Blume–Emery–Griffiths model on the ruby lattice, with J₁, J₂, J₃, J₄, K₁ and D

The infinite ruby lattice has sites (−1,−1), (2,−1), (1,1), (3,1), (−1,2), (1,3), repeated with periods (5,0) and (0,5), with metric R² = x² + xy + y². Each site has a spin S = 0 or ±1, and H = Σ J SᵢSⱼ + Σ K Sᵢ²Sⱼ² + Σ D Sᵢ², counting each pair once, with couplings labelled by symmetry class.

class | R² | example | pairs per site
1 | 3 | (2,−1) to (1,1) | 1
2 | 4 | (1,1) to (3,1) | 1
3 | 7 | (4,−1) to (1,1) | 1
4 | 9 | (−2,1) to (1,1) | 1

Bound the ground-state energy per site, E₀, for (J₁, J₂, J₃, J₄, K₁, D) = (20, 18, −11, −4, 12, 22), (5, 1, 3, 2, 5, 1), (20, 14, 11, −4, 21, 12) and (−4, 1, −2, 2, 3, −1).

With spatial averages Q = ⟨S²⟩, C = ⟨SᵢSⱼ⟩ and X = ⟨Sᵢ²Sⱼ²⟩, the energy per site is E = J₁C₁ + J₂C₂ + J₃C₃ + J₄C₄ + K₁X₁ + DQ. An inequality that holds in every state of a small cluster can be averaged over all the cluster's symmetry images. That makes it a linear constraint on these moments in any configuration, periodic or not. Below, a, b, c, … are the values on a cluster's sites, in order, and brackets give the classes of their pairs. Each step adds a constraint that the last optimum violates, and minimizes E again. The steps were picked from a wider search, with the final certificate known.

For (20, 18, −11, −4, 12, 22), E = 22Q + 20C₁ + 18C₂ − 11C₃ − 4C₄ + 12X₁. Term by term, E ≥ −53 at the moments (Q, C₁, C₂, C₃, C₄, X₁) = (0, −1, −1, 1, 1, 0).
On the pair a (4,−1), b (1,1) [in class 3], the integer N = b−a has ⟨N⟩ = 0 and ⟨N²⟩ = 2Q − 2C₃, so N(N−1) ≥ 0 gives L₁ = Q − C₃ ≥ 0. It was −1 at the last optimum; now linear programming gives E ≥ −42 at (0, −1, −1, 0, 1, 0).
On (−2,1), (1,1) [in class 4], (b−a)(b−a−1) ≥ 0 gives L₂ = Q − C₄ ≥ 0. It was −1; now E ≥ −38 at (0, −1, −1, 0, 0, 0).
On (2,−1), (1,1) [in class 1], ab + a²b² ≥ 0 in all 3² states, so L₃ = C₁ + X₁ ≥ 0. It was −1; now E ≥ −26 at (0, −1, −1, 0, 0, 1).
On the sites of L₃, a² + b² − 2a²b² ≥ 0 in all 3² states, so L₄ = Q − X₁ ≥ 0. It was −1; now E ≥ −19 at (1, −1, −1, 1, 1, 1).
On the equilateral triangle a (1,1), b (3,1), c (1,3) [all pairs in class 2], ab + ac + bc ≥ −1 in all 3³ states, so L₅ = 1 + 3C₂ ≥ 0. It was −2; now E ≥ −7 at (1, −1, −1/3, 1, 1, 1).
On the rectangle a (2,−1), b (4,−1), c (1,1), d (3,1) [ac, bd in class 1; ab, cd in 2; ad, bc in 3], N = a−b+c−d has ⟨N⟩ = 0 and ⟨N²⟩ = 4Q + 4C₁ − 4C₂ − 4C₃, so N(N−1) ≥ 0 gives L₆ = Q + C₁ − C₂ − C₃ ≥ 0. It was −2/3; now E ≥ −19/3 at (1/3, −1/3, −1/3, 1/3, 1/3, 1/3).
On the sites of L₅, a² + b² + c² + 2ab + 2ac + 2bc ≥ 0 in all 3³ states, so L₇ = Q + 2C₂ ≥ 0. It was −1/3; now E ≥ −4 at (2/3, −1/3, −1/3, 2/3, 2/3, 1/3).
On a (2,−1), b (3,1), c (−1,2), d (1,3) [bd in 2; ab, cd in 3; ac in 4], a² + c² − ab − 2ac + bd − cd ≥ −1 in all 3⁴ states, so L₈ = 1 + 2Q + C₂ − 2C₃ − 2C₄ ≥ 0. It was −2/3; now E ≥ −3 at (2/3, −2/3, −1/3, 1/3, 2/3, 2/3).
The certificate is E + 3 = 13L₃ + L₄ + L₅ + 7L₆ + 10L₇ + 2L₈, in which no term is negative. From above, a search of periodic cells suggests S = −1 where 4x − y ≡ 1, 2, 13, 14 mod 15; S = +1 for 4, 7, 8, 11; otherwise S = 0 (18-site cell). Per cell SᵢSⱼ sums to −12 over 18, −6 over 18, 6 over 18 and 12 over 18 pairs, which matches the optimum, so E₀ = −3.
Relative to the ordering energy (a uniformly random configuration’s energy minus this one’s), 20 + 3 = 23, the gap went 217%, 170%, 152%, 100%, 70%, 17%, 14%, 4.3%, 0, and dropping one constraint reopens it to 48% (L₃), 2.2% (L₅), 10% (L₆), 14% (L₇) or 4.3% (L₈). Dropping just L₄ costs nothing. For general couplings the multipliers are J₁ + J₃ − J₄ on L₃, J₁ + J₃ − J₄ − K₁ on L₄, (4J₁ + 2J₂ − 2J₃ − J₄ − 4K₁ − 4D)/6 on L₅, J₄ − J₃ on L₆, J₄ + K₁ + D − J₁ on L₇ and −J₄/2 on L₈. Varying K₁ alone, the proof holds for 2 ≤ K₁ ≤ 13. Below 2 the structure is beaten by S = −1 where y ≡ 1, 4, 7, 8 mod 10; otherwise S = +1 (12-site cell), with moments (1, −1, −1/3, 1/3, 1, 1).

For (5, 1, 3, 2, 5, 1), E = Q + 5C₁ + C₂ + 3C₃ + 2C₄ + 5X₁. With L₁ to L₈, E ≥ −5 at (0, 0, 0, −1, −1, 0).
On the sites of L₁, a² + b² + 2ab ≥ 0 in all 3² states, so L₉ = Q + C₃ ≥ 0. It was −1; now E ≥ −13/3 at (1, −1, −1/3, −1, −1, 1).
On a (2,−1), b (4,−1), c (1,1), d (3,1), e (−1,2), f (1,3), add these lines, whose means follow the arrows:
  e² + f² − c² → Q
  4ac + 3(bd + ce) → 10C₁
  4cd + 2ab − cf − 2df → 3C₂
  4(ad + bc) + 3ef → 11C₃
  4ae → 4C₄
  3(b²d² + c²e²) + 2a²c² → 8X₁
  2de − 2bf → 0, in a further class 6, with R² = 13
Over 3⁶ states the least sum is −5, so L₁₀ = 5 + Q + 10C₁ + 3C₂ + 11C₃ + 4C₄ + 8X₁ ≥ 0. It was −12; now E ≥ −51/23 at (2/23, 0, −1/23, −2/23, −1, 0).
On the regular hexagon a (1,−2), b (−1,−1), c (2,−1), d (−2,1), e (1,1), f (−1,2), add:
  2(ad + ae + bc + bf + cf + de) → 12C₄
  a²b² + a²c² + b²d² + c²e² + d²f² + e²f² → 6X₁
Over 3⁶ states the least sum is −2, so L₁₁ = 1 + 6C₄ + 3X₁ ≥ 0. It was −5; now E ≥ −122/93 at (26/93, −26/93, −13/93, −26/93, −19/62, 26/93).
On a (2,−1), b (4,−1), c (1,1), d (3,1), e (−1,2), f (1,3), g (−1,4), add:
  3(a² + d² + e² + f²) + 2c² + b² + g² → 16Q
  5(ac + ce) + 2(bd + fg) → 14C₁
  3(cd + cf) + 2(ab + eg) − 2df → 8C₂
  6(ad + ef) + 2(bc + cg) → 16C₃
  4ae → 4C₄
  a²c² + c²e² → 2X₁
  af + de − (bf + dg) → 0, in class 6
Over 3⁷ states the least sum is 0, so L₁₂ = 8Q + 7C₁ + 4C₂ + 8C₃ + 2C₄ + X₁ ≥ 0. It was −265/93; now E ≥ −7/6 at (11/24, 0, 1/12, −11/24, −1/6, 0).
On a (2,−1), b (4,−1), c (1,1), d (3,1), e (−1,2), f (4,2), g (1,3), add:
  8g² − 6(c² + d²) → −4Q
  7(ac + bd) → 14C₁
  8ab + 4cd − 4(cg + dg) → 4C₂
  10(ad + bc) + 8(eg + fg) → 36C₃
  4(ae + bf) → 8C₄
  9(a²c² + b²d²) + 8(c²e² + d²f²) → 34X₁
  4(cf + de) − 4(ag + bg) → 0, in class 6
Over 3⁷ states the least sum is −16, so L₁₃ = 8 − 2Q + 7C₁ + 2C₂ + 18C₃ + 4C₄ + 17X₁ ≥ 0. It was −5/3; now E ≥ −26/23 at (41/69, −5/69, −41/138, −47/138, −14/69, 5/69).
On the sites of L₃, −a² − b² + a²b² ≥ −1 in all 3² states, so L₁₄ = 1 − 2Q + X₁ ≥ 0. It was −8/69; now E ≥ −10/9 at (5/9, −1/9, −1/18, −7/18, −2/9, 1/9).
The certificate is E + 10/9 = (65/24)L₃ + (1/12)L₁₀ + (7/36)L₁₁ + (1/6)L₁₂ + (1/24)L₁₃ + (1/6)L₁₄. Take S = −1 at (4,−6), (−1,−3), (4,−3), (11,−2), (−6,−1), (−1,−1), (7,−1), (1,1), (13,1), (−4,3), (1,3), (6,3), (−11,4), (−8,4), (−4,6), (−1,7); S = +1 at (7,−6), (1,−4), (9,−3), (1,−2), (4,−1), (−9,1), (8,1), (11,1), (−6,2), (−1,2), (4,2), (−1,4), (−7,6), (1,6), (−4,8), (1,8); otherwise S = 0, with periods (5,10), (20,−10) (60-site cell). Per cell SᵢSⱼ sums to −6 over 60, −2 over 60, −23 over 60 and −12 over 60 pairs, and the moments are (8/15, −1/10, −1/30, −23/60, −1/5, 1/10), so −10/9 ≤ E₀ ≤ −21/20. The gap, (1/12)·(13/60) + (7/36)·(1/10) + (1/6)·(1/15) + (1/24)·(1/6) + (1/6)·(1/30) = 11/180, comes from L₁₀ = 13/60, L₁₁ = 1/10, L₁₂ = 1/15, L₁₃ = 1/6 and L₁₄ = 1/30. The search did not close it.
Relative to the ordering energy, 26/9 + 21/20 = 709/180, the gap went 100.3%, 83%, 30%, 6.6%, 3.0%, 2.0%, 1.6%, and dropping one constraint widens it to 36% (L₃), 5.9% (L₁₀), 24% (L₁₁), 6.6% (L₁₂), 3.0% (L₁₃) or 2.0% (L₁₄). The simpler choice of S = −1 at (−1,−3), (3,1), (−1,4); S = +1 at (1,−2), (1,1), (2,4); otherwise S = 0, with periods (5,0), (−5,10) (12-site cell) has moments (1/2, 0, −1/6, −1/3, −1/6, 0), so the certificate's nonzero terms are L₁₀ = 2/3 and L₁₂ = 1/3, and it lies (1/12)·(2/3) + (1/6)·(1/3) = 1/9 above the lower bound.

For (20, 14, 11, −4, 21, 12), E = 12Q + 20C₁ + 14C₂ + 11C₃ − 4C₄ + 21X₁. With L₁ to L₁₄, E ≥ −583/120 at (31/60, −1/30, −31/120, −59/120, 31/60, 1/30).
On (2,−1), (1,1), (3,1) [ab in 1; bc in 2; ac in 3], 2c² + ab + 2ac + 2bc + a²b² ≥ 0 in all 3³ states, so L₁₅ = 2Q + C₁ + 2C₂ + 2C₃ + X₁ ≥ 0. It was −7/15; now E ≥ −41/15 at (11/15, −7/15, −1/3, −2/5, 11/15, 7/15).
On the sites of L₁₅, a² + c² + ab + 2ac + bc ≥ 0 in all 3³ states, so L₁₆ = 2Q + C₁ + C₂ + 2C₃ ≥ 0. It was −2/15; now E ≥ −8/3 at (2/3, −1/3, −1/3, −1/3, 2/3, 1/3).
On a (2,−1), b (4,−1), c (1,1), d (3,1), e (−1,2), f (4,2), g (1,3), k (−1,4), l (2,4), add:
  7(c² + d² + g²) + 2(a² + b² + e² + f² + k² + l²) → 33Q
  3(ac + bd + ce + df + gk + gl) → 18C₁
  11(cd + cg + dg) + 2(ab + ek + fl) → 39C₂
  5(ad + bc + ck + dl + eg + fg) → 30C₃
  −3(ae + bf + kl) → −9C₄
  a²c² + b²d² + c²e² + d²f² + g²k² + g²l² → 6X₁
Over 3⁹ states the least sum is 0, so L₁₇ = 11Q + 6C₁ + 13C₂ + 10C₃ − 3C₄ + 2X₁ ≥ 0. It was −11/3; now E ≥ −11/26 at (1/2, 0, 1/13, −1/2, 1/2, 0).
On the sites of L₁₇, add:
  2(a² + b² + e² + f² + k² + l²) → 12Q
  ac + bd + ce + df + gk + gl → 6C₁
  2(ab + cd + cg + dg + ek + fl) → 12C₂
  2(ad + bc + ck + dl + eg + fg) → 12C₃
  −4(ae + bf + kl) → −12C₄
  a²c² + b²d² + c²e² + d²f² + g²k² + g²l² → 6X₁
Over 3⁹ states the least sum is −2, so L₁₈ = 1 + 6Q + 3C₁ + 6C₂ + 6C₃ − 6C₄ + 3X₁ ≥ 0. It was −20/13; now E ≥ −1/6 at (13/66, 0, 1/33, −13/66, 13/66, 0).
The certificate is E + 1/6 = (27/2)L₃ + L₁₇ + (1/6)L₁₈ + 5X₁. Take S = −1 at (1,−2), (−2,1), (1,1), (2,4), (−2,6); S = +1 at (6,−2), (3,1), (6,1), (−3,4), (3,6); otherwise S = 0, with periods (10,0), (0,10) (24-site cell). Per cell SᵢSⱼ sums to 0 over 24, −4 over 24, −4 over 24 and 6 over 24 pairs, and the moments are (5/12, 0, −1/6, −1/6, 1/4, 0), so E₀ = −1/6.
Relative to the ordering energy, 52/3 + 1/6 = 35/2, the gap went 27%, 15%, 14%, 1.5%, 0, and dropping one constraint reopens it to 46% (L₃), 4.3% (L₁₇) or 1.5% (L₁₈). The simpler choice of S = 0 everywhere has moments (0, 0, 0, 0, 0, 0), so the certificate's nonzero term is L₁₈ = 1, and it lies (1/6)·1 = 1/6 above the lower bound.

For (−4, 1, −2, 2, 3, −1), E = −Q − 4C₁ + C₂ − 2C₃ + 2C₄ + 3X₁. With L₁ to L₁₈, E ≥ −73/12 at (1/2, 1, −1/4, 1/2, −1/6, 0).
On the sites of L₃, −ab + a²b² ≥ 0 in all 3² states, so L₁₉ = −C₁ + X₁ ≥ 0. It was −1; now E ≥ −17/3 at (1, 1, −1/3, 1, −2/3, 1).
On the sites of L₁₅, (2a−b−c)(2a−b−c−1) ≥ 0 gives L₂₀ = 3Q − 2C₁ + C₂ − 2C₃ ≥ 0. It was −4/3; now E ≥ −13/3 at (1, 1, −1/3, 1/3, −2/3, 1).
On (−2,1), (1,1), (−1,2) [ac, bc in 1; ab in 4], (2c−a−b)(2c−a−b−1) ≥ 0 gives L₂₁ = 3Q − 4C₁ + C₄ ≥ 0. It was −5/3; now E ≥ −7/2 at (1, 7/12, −1/3, 3/4, −2/3, 1).
On (1,−2), (−2,1), (1,1) [all pairs in class 4], ab + ac + bc ≥ −1 in all 3³ states, so L₂₂ = 1 + 3C₄ ≥ 0. It was −1; now E ≥ −47/15 at (11/15, 7/15, −1/3, 7/15, −1/3, 7/15).
On the sites of L₁₅, a² + c² − ab − 2ac + bc ≥ 0 in all 3³ states, so L₂₃ = 2Q − C₁ + C₂ − 2C₃ ≥ 0. It was −4/15; now E ≥ −43/15 at (11/15, 7/15, −1/3, 1/3, −1/3, 7/15).
On the sites of L₂₁, a² + b² + 2c² + 2ab − 2ac − 2bc − a²c² − b²c² ≥ 0 in all 3³ states, so L₂₄ = 2Q − 2C₁ + C₄ − X₁ ≥ 0. It was −4/15; now E ≥ −8/3 at (2/3, 1/3, −1/3, 1/3, −1/3, 1/3).
On the sites of L₁₇, add:
  4(a² + b² + c² + d² + e² + f² + g² + k² + l²) → 36Q
  −11(ac + bd + ce + df + gk + gl) → −66C₁
  4(ab + cd + cg + dg + ek + fl) → 24C₂
  −8(ad + bc + ck + dl + eg + fg) → −48C₃
  8(ae + bf + kl) → 24C₄
  3(a²c² + b²d² + c²e² + d²f² + g²k² + g²l²) → 18X₁
Over 3⁹ states the least sum is −12, so L₂₅ = 2 + 6Q − 11C₁ + 4C₂ − 8C₃ + 4C₄ + 3X₁ ≥ 0. It was −2; now E ≥ −13/6 at (2/3, 1/3, −1/3, 1/12, −1/3, 1/3).
The certificate is E + 13/6 = (11/8)L₁₄ + L₁₉ + (7/24)L₂₂ + (1/8)L₂₄ + (1/4)L₂₅. Take S = −1 at (4,−3), (2,−1), (4,−1), (1,1), (8,1), (1,8); S = +1 at (−1,−1), (−2,1), (6,1), (4,2), (1,3), (2,4); otherwise S = 0, with periods (5,5), (−5,10) (18-site cell). Per cell SᵢSⱼ sums to 6 over 18, 3 over 18, 6 over 18 and −6 over 18 pairs, and the moments are (2/3, 1/3, 1/6, 1/3, −1/3, 1/3), so E₀ = −13/6.
Relative to the ordering energy, 2/3 + 13/6 = 17/6, the gap went 138%, 124%, 76%, 47%, 34%, 25%, 18%, 0, and dropping one constraint reopens it to 35% (L₁₄), 5.9% (L₁₉), 1.2% (L₂₄) or 18% (L₂₅). Dropping just L₂₂ costs nothing. The simpler choice of S = −1 where 2x + y ≡ 2, 3 mod 10; S = +1 for 7, 8; otherwise S = 0 (12-site cell) has moments (2/3, 1/3, −1/3, 0, −1/3, 1/3), so the certificate's nonzero term is L₂₅ = 2/3, and it lies (1/4)·(2/3) = 1/6 above the lower bound.

The searches whose results were kept took 2 s.